Two bosons on a ring with a lattice of two wells

Two bosons (ħ = m = 1) move in the continuum on a ring of circumference 4, with −2 ≤ x ≤ 2, in the potential v(x) = −0.2 cos(πx). They have the Gaussian repulsion w(r) = 2 exp(−r²) along the chord r = (4/π)|sin(πΔx/4)|. E is the lowest level without flux. What does a flux Φ of half a quantum do?

Bounds, including those on w and one-particle levels, are rounded outwards (lower ones down, upper ones up). Gaps come from the printed numbers.

The lowest one-particle levels are:
Φ | orbital | free wavenumber | energy to first order in v | certified at least
0 | 1 | 0 | 0 + 0 | −0.005
0 | 2, 3 | ±(1/2)π | 1.234 + 0 ± 0.100 | 1.132, 1.332
½ | 1, 2 | ±(1/4)π | 0.308 + 0 ± 0 | 0.303, 0.303
Dropping w gives E ≥ −2 × 0.005 = −0.010, and w ≥ w(4/π) ≥ 0.395 raises that to 0.385.

A preliminary trial state gives E ≤ 0.92. Bazley's inequality w ≥ P[P(w + c)⁻¹P]⁻¹P − c holds for any projection P and shift c > 0. If P keeps the orbital products with energy under the cutoff 0.92 + c, all others stay at or above 0.92, and a finite matrix gives the bound. For the orbitals (1,1) alone, ⟨w⟩ ≈ 1.042 would become 1/0.8896 − 0.3 ≈ 0.824 at c = 0.3. The cutoff 1.22 keeps (1,1) and (1,2), where 1/(w + 0.3) ≈ [[0.890, 0], [0, 0.628]]. From unrounded entries and orbital energies, H becomes [[0.816, 0], [0, 2.420]], which gives 0.816. The final trial state's main configurations in the first eight orbitals have these uncertified weights.
orbitals | energy | in that matrix's lowest state | in the final trial state
(1,1) | −2 × 0.005 = −0.010 | 1.0000 | 0.9577
(2,2) | 2 × 1.132 = 2.264 | left out | 0.0261
(3,3) | 2 × 1.332 = 2.664 | left out | 0.0162
all others | – | under 0.0005 | under 0.0005

Rayleigh–Ritz gives upper bounds, and gaps are relative to w's effect, 0.927.
c | cutoff | states | lower | upper | gap | time
0.3 | 1.22 | 2 | 0.81 | 1.04 | 25% | 60 ms
3 | 3.92 | 6 | 0.91724 | 0.91743 | 0.020% | 60 ms
10 | 10.92 | 15 | 0.9173517 | 0.9173564 | 0.00051% | 60 ms
So 0.9173517 ≤ E ≤ 0.9173564. The trial state has ⟨w⟩ ≈ 0.823 and largest natural occupations 1.915, 0.052, 0.032, under 0.001.

The same method encloses the other state.
state | bound without w | main orbitals and weight | lower | upper | minus E
lowest level at Φ = ½ | 0.606 | degenerate | 1.4782475 | 1.4782480 | [0.5608911, 0.5608963]
The flux raises the ground state by between 0.5608911 and 0.5608963.

Other repulsions give:
w | ground state at Φ = 0 | at Φ = ½ | shift
0.2 exp(−r²) | [0.09480, 0.09481] | [0.70274, 0.70275] | [0.60793, 0.60795]
0.5 exp(−r²) | [0.24451, 0.24452] | [0.84341, 0.84342] | [0.59889, 0.59891]
exp(−r²) | [0.48214, 0.48215] | [1.06695, 1.06696] | [0.58480, 0.58482]
3 exp(−r²) | [1.30873, 1.30874] | [1.85139, 1.85140] | [0.54265, 0.54267]